Local energies for the quantum dimer model on a graph of twelve sites and 16 bonds

The bonds ⟨ij⟩ are 1–2, 1–3, 2–4, 3–4, 3–5, 4–6, 4–7, 5–7, 5–8, 6–9, 7–9, 7–10, 8–10, 8–11, 10–12, 11–12. The states are the coverings of all sites by disjoint bonds. Each way of re-pairing two dimers has amplitude −t, and adds v to the energy of the covering that allows it. Enclose the lowest eigenvalue E₀ for
  (a) t = 1; v = 3
  (b) t = 2; v = −3
  (c) t = 1; v = 5

Bounds are rounded outwards (lower ones down, upper ones up). Percentages come from the rounded numbers as printed.

(a) No off-diagonal element is positive, so by Perron–Frobenius some ground state is nonnegative and has every symmetry. The amplitudes are ψ₁ on [1–2 3–4 5–7 6–9 8–10 11–12], ψ₂ on [1–2 3–4 5–7 6–9 8–11 10–12], ψ₃ on [1–2 3–4 5–8 6–9 7–10 11–12], ψ₄ on [1–2 3–5 4–6 7–9 8–10 11–12], ψ₅ on [1–2 3–5 4–6 7–9 8–11 10–12], ψ₆ on [1–2 3–5 4–7 6–9 8–10 11–12], ψ₇ on [1–2 3–5 4–7 6–9 8–11 10–12], ψ₈ on [1–3 2–4 5–7 6–9 8–10 11–12], ψ₉ on [1–3 2–4 5–7 6–9 8–11 10–12], ψ₁₀ on [1–3 2–4 5–8 6–9 7–10 11–12]. On the amplitudes, H acts as
  (Hψ)₁ = 12ψ₁ − ψ₂ − ψ₃ − ψ₆ − ψ₈
  (Hψ)₂ = −ψ₁ + 9ψ₂ − ψ₇ − ψ₉
  (Hψ)₃ = −ψ₁ + 6ψ₃ − ψ₁₀
  (Hψ)₄ = 6ψ₄ − ψ₅ − ψ₆
  (Hψ)₅ = −ψ₄ + 6ψ₅ − ψ₇
  (Hψ)₆ = −ψ₁ − ψ₄ + 9ψ₆ − ψ₇
  (Hψ)₇ = −ψ₂ − ψ₅ − ψ₆ + 9ψ₇
  (Hψ)₈ = −ψ₁ + 9ψ₈ − ψ₉ − ψ₁₀
  (Hψ)₉ = −ψ₂ − ψ₈ + 6ψ₉
  (Hψ)₁₀ = −ψ₃ − ψ₈ + 6ψ₁₀
The row sums are 8, 6, 4, 4, 4, 6, 6, 6, 4, 4, so E₀ ≥ 4 (Gershgorin).

For any positive ψ, the lowest level is a weighted average of the entry-by-entry ratios Hψ/ψ, as the overlap of ψ with that nonnegative ground state shows. So the least ratio is a lower bound (Barta), while ⟨H⟩ is an upper bound. ψ = (2, 2, 4, 4, 4, 2, 2, 2, 3, 4) gives Hψ = (14, 11, 18, 18, 18, 10, 10, 9, 14, 18), with ratios of about 7, 5.5, 4.5, 4.5, 4.5, 5, 5, 4.5, 4.67, 4.5. The least gives E₀ ≥ 9/2 = 4.5, and ⟨H⟩ = (28 + 22 + 72 + 72 + 72 + 20 + 20 + 18 + 42 + 72)/(4 + 4 + 16 + 16 + 16 + 4 + 4 + 4 + 9 + 16) = 146/31 ≤ 4.7097.

ψ = (3, 3, 10, 10, 10, 4, 4, 5, 6, 11) gives Hψ = (14, 14, 46, 46, 46, 19, 19, 25, 28, 51), with ratios of about 4.67, 4.67, 4.6, 4.6, 4.6, 4.75, 4.75, 5, 4.67, 4.64. The least gives E₀ ≥ 23/5 = 4.6, and ⟨H⟩ = (42 + 42 + 460 + 460 + 460 + 76 + 76 + 125 + 168 + 561)/(9 + 9 + 100 + 100 + 100 + 16 + 16 + 25 + 36 + 121) = 65/14 ≤ 4.6429.

Hence 4.6 ≤ E₀ ≤ 4.6429, a gap of 3.2% of the trial energy's depth below the best unsymmetrized configuration (at 6). Numerically (uncertified) E₀ ≈ 4.6369, so the lower bound has 86% of the slack.

(b) Now
  (Hψ)₁ = −12ψ₁ − 2ψ₂ − 2ψ₃ − 2ψ₆ − 2ψ₈
  (Hψ)₂ = −2ψ₁ − 9ψ₂ − 2ψ₇ − 2ψ₉
  (Hψ)₃ = −2ψ₁ − 6ψ₃ − 2ψ₁₀
  (Hψ)₄ = −6ψ₄ − 2ψ₅ − 2ψ₆
  (Hψ)₅ = −2ψ₄ − 6ψ₅ − 2ψ₇
  (Hψ)₆ = −2ψ₁ − 2ψ₄ − 9ψ₆ − 2ψ₇
  (Hψ)₇ = −2ψ₂ − 2ψ₅ − 2ψ₆ − 9ψ₇
  (Hψ)₈ = −2ψ₁ − 9ψ₈ − 2ψ₉ − 2ψ₁₀
  (Hψ)₉ = −2ψ₂ − 2ψ₈ − 6ψ₉
  (Hψ)₁₀ = −2ψ₃ − 2ψ₈ − 6ψ₁₀
The row sums are −20, −15, −10, −10, −10, −15, −15, −15, −10, −10, so E₀ ≥ −20.

ψ = (4, 2, 1, 1, 1, 2, 2, 2, 1, 1) gives Hψ = (−62, −32, −16, −12, −12, −32, −28, −30, −14, −12), with ratios −15.5, −16, −16, −12, −12, −16, −14, −15, −14, −12. The least gives E₀ ≥ −16, and ⟨H⟩ = (−248 − 64 − 16 − 12 − 12 − 64 − 56 − 60 − 14 − 12)/(16 + 4 + 1 + 1 + 1 + 4 + 4 + 4 + 1 + 1) = −558/37 ≤ −15.0810.

ψ = (18, 9, 5, 3, 3, 9, 7, 8, 4, 3) gives Hψ = (−278, −139, −72, −42, −38, −137, −105, −122, −58, −44), with ratios of about −15.44, −15.44, −14.4, −14, −12.67, −15.22, −15, −15.25, −14.5, −14.67. The least gives E₀ ≥ −139/9 ≥ −15.4445, and ⟨H⟩ = (−5004 − 1251 − 360 − 126 − 114 − 1233 − 735 − 976 − 232 − 132)/(324 + 81 + 25 + 9 + 9 + 81 + 49 + 64 + 16 + 9) ≤ −15.2368.

Hence −15.4445 ≤ E₀ ≤ −15.2368, a gap of 6.4% of the trial energy's depth below the best unsymmetrized configuration (at −12). Numerically E₀ ≈ −15.2648, so the lower bound has 87% of the slack.

(c) Now
  (Hψ)₁ = 20ψ₁ − ψ₂ − ψ₃ − ψ₆ − ψ₈
  (Hψ)₂ = −ψ₁ + 15ψ₂ − ψ₇ − ψ₉
  (Hψ)₃ = −ψ₁ + 10ψ₃ − ψ₁₀
  (Hψ)₄ = 10ψ₄ − ψ₅ − ψ₆
  (Hψ)₅ = −ψ₄ + 10ψ₅ − ψ₇
  (Hψ)₆ = −ψ₁ − ψ₄ + 15ψ₆ − ψ₇
  (Hψ)₇ = −ψ₂ − ψ₅ − ψ₆ + 15ψ₇
  (Hψ)₈ = −ψ₁ + 15ψ₈ − ψ₉ − ψ₁₀
  (Hψ)₉ = −ψ₂ − ψ₈ + 10ψ₉
  (Hψ)₁₀ = −ψ₃ − ψ₈ + 10ψ₁₀
The row sums are 16, 12, 8, 8, 8, 12, 12, 12, 8, 8, so E₀ ≥ 8.

ψ = (1, 1, 3, 3, 3, 1, 1, 1, 2, 3) gives Hψ = (14, 11, 26, 26, 26, 10, 10, 9, 18, 26), with ratios of about 14, 11, 8.67, 8.67, 8.67, 10, 10, 9, 9, 8.67. The least gives E₀ ≥ 26/3 ≥ 8.6666, and ⟨H⟩ = (14 + 11 + 78 + 78 + 78 + 10 + 10 + 9 + 36 + 78)/(1 + 1 + 9 + 9 + 9 + 1 + 1 + 1 + 4 + 9) = 134/15 ≤ 8.9334.

ψ = (2, 2, 13, 13, 13, 3, 3, 4, 5, 14) gives Hψ = (18, 20, 114, 114, 114, 27, 27, 39, 44, 123), with ratios of about 9, 10, 8.77, 8.77, 8.77, 9, 9, 9.75, 8.8, 8.79. The least gives E₀ ≥ 114/13 ≥ 8.7692, and ⟨H⟩ = (36 + 40 + 1482 + 1482 + 1482 + 81 + 81 + 156 + 220 + 1722)/(4 + 4 + 169 + 169 + 169 + 9 + 9 + 16 + 25 + 196) = 3391/385 ≤ 8.8078.

Hence 8.7692 ≤ E₀ ≤ 8.8078, a gap of 3.2% of the trial energy's depth below the best unsymmetrized configuration (at 10). Numerically E₀ ≈ 8.7945, so the lower bound has 66% of the slack.